Extended Bose–Hubbard model on the triangular tube at filling 1

Each site of the infinite triangular tube (three legs, joined by a triangle of rungs at every step) holds any number of bosons, n = b†b. A site has 2 leg bonds and 2 rung bonds.
H = −Σ_leg K_ij − 2 Σ_rung K_ij + (3/2) Σ_leg n_i n_j + 3 Σ_rung n_i n_j + Σ u_i, with K_ij = b_i†b_j + h.c. and u = 20n(n − 1).
Bound e, the lowest energy per site at mean density ⟨n⟩ = 1.

Bounds and percentage ranges are rounded outwards (lower ends down, upper ends up). Gaps and other percentages come from the printed numbers.

Anderson's bound writes H as a sum of overlapping cluster Hamiltonians h, each at least its lowest level. A chemical potential handles the density: replacing u by v = u − 11n shifts e by −11. Each h conserves N = Σ n, so small N can be diagonalized (levels at or near the minimum are rounded down, to certified floors). For the tail of large N, h is bounded by a sum of one-site floors, since ±K_ij ≤ n_i + n_j, and n_i n_j ≥ 0.
A leg bond has h = −K₁₂ + (3/2)n₁n₂ + (1/6)(v₁ + v₂). On |1, 1⟩, |2, 0⟩ (symmetrized) it is [−13/6, −2; −2, 3]. For N = 0…2 the lowest levels are 0, −2.833, −2.8504. For whole n the floor is (10/3)n² − (37/6)n ≥ 3n − 35/6 on each end, so h ≥ 3N − 35/3, which is at least −2.6667 from N = 3 on.
A rung bond has 2 times the h of a leg bond.
So e ≥ 11 − 2.8504 − 5.7008 ≥ 2.448.

For the star of bonds around a site, let h be 0.79u − 18.54n at the centre, plus the mean of 0.04u − 1.63n − K + 1.5n n_centre over its 2 leg neighbours, plus the mean of 0.17u − 5.31n − 2K + 3n n_centre over its 2 rung neighbours. For N = 0…8 the lowest levels are 0, −18.693, −20.265, −21.445, −21.65, −21.7244, −21.209, −20.482, −19.316, and none is below −17.888 from there to N = 16. For whole n the floor is 15.8n² − 37.34n ≥ 3n − 24.54 on the centre, 0.4n² − 1.715n ≥ 3n − 13.89 on each of 2 tips and 1.7n² − 5.355n ≥ 3n − 9.91 on each of 2 tips, so h ≥ 3N − 72.14, which is at least −21.14 from N = 17 on. The stars add up to H with u replaced by u − 25.48n, so e ≥ 25.48 − 21.7244 ≥ 3.755.

Trial states bound e from above. The best Gutzwiller product of one-site states that was found has n = 1. On-site energy 0, neighbours' interaction 4.5 and hopping 0 give e ≤ 4.500. Products of clusters of 2 sites, holding 1/6 of the leg bonds and 1/3 of the rung bonds, give 4.341. A pair gas starts from n = 1 everywhere, with energy 4.5. Exciting a bond to (|2, 0⟩ + |0, 2⟩)/√2 costs Δ = 77/2 and 37, with matrix element τ = 2 and 4 on leg and rung bonds. Let ψ be the square root of a distribution that excites disjoint bonds with weight y² each, y = 0.049 and 0.1. As ψ ≥ 0 and no off-diagonal element of H is positive, other hops can be dropped, and a bond that is excited with probability w adds at most w(Δ − 2τ/y). The monomer–dimer recursion gives w ≥ 0.002293 and 0.009620. With 1 and 1 bonds per site that adds at most −0.512, so e ≤ 3.988. Matrix-product states of bond dimension 2, 4, 8 and 12 give 4.223, 3.913, 3.887 and 3.879.

In the table, a cluster's bonds first have equal weights within a class, each with its share of its ends. Then each u, n, K_ij and n_i n_j gets its own weight. The chemical potential is optimized for every entry. Sectors up to the listed N (lower for a row's smaller clusters) are certified one by one, on symmetric states, which hold the lowest level by Perron–Frobenius. A double star is a bond and every bond that touches it. A star's rim is the bonds among its tips. 'With all neighbours' adds every adjacent site, and all bonds among them. An asterisk means that the tail's floor is reached, so a higher N could do better. Gaps from the reweighted bounds to 3.879 are relative to T = 1.35, the size of the hopping energy in the matrix-product state.
clusters | sites | N ≤ | states in the largest sector | e ≥ (equal) | e ≥ (reweighted) | gap | seconds
bonds | 2, 2 | 24 | 13 | 2.448 | 2.448 | 106% | 0.2
triangles + leg bonds | 3, 2 | 6 | 7 | 3.006 | 3.019 | 64% | 0.1
4-rings | 4 | 8 | 45 | 3.335 | 3.335 | 40% | 0.06
stars | 5 | 19 | 2640 | 3.599 | 3.755 | 9.2% | 3
stars with their rims | 5 | 19 | 2640 | 3.610 | 3.762 | 8.7% | 3
sections 2 sites long | 6 | 11 | 392 | 3.743 | 3.743 | 10% | 0.2
double stars | 8, 7 | 17 | 58773 | 3.670 | 3.806* | 5.4% | 49
bonds with all neighbours | 8, 7 | 17 | 88605 | 3.715 | 3.824* | 4.1% | 85
triangles with all neighbours | 9 | 16 | 62634 | 3.809 | 3.854* | 1.9% | 31

For the triangles with all neighbours, leaving the weights of n, of u or of the bonds unoptimized gives 3.831, 3.818 or 3.812. With all weights free, also making equivalent sites agree on every P(n) up to n = 4 adds nothing visible. Thus 3.854 ≤ e ≤ 3.879, and the Gutzwiller bound is too high by 46% to 48% of T.

With the hopping scaled by s, using reweighted stars with their rims:
s | e ≥ | Gutzwiller e ≤ | its largest |⟨b⟩|
1/4 | 4.463 | 4.500 | 0
1/2 | 4.343 | 4.500 | 0
3/4 | 4.116 | 4.500 | 0
5/4 | 3.259 | 4.456 | 0.37
3/2 | 2.603 | 4.076 | 0.59
2 | 0.879 | 2.632 | 0.76
As e is concave in s, the true hopping energy at s = 1 is at least (3.259 − 3.879)/0.25 = −2.48 and at most (3.879 − 4.116)/0.25 = −0.948.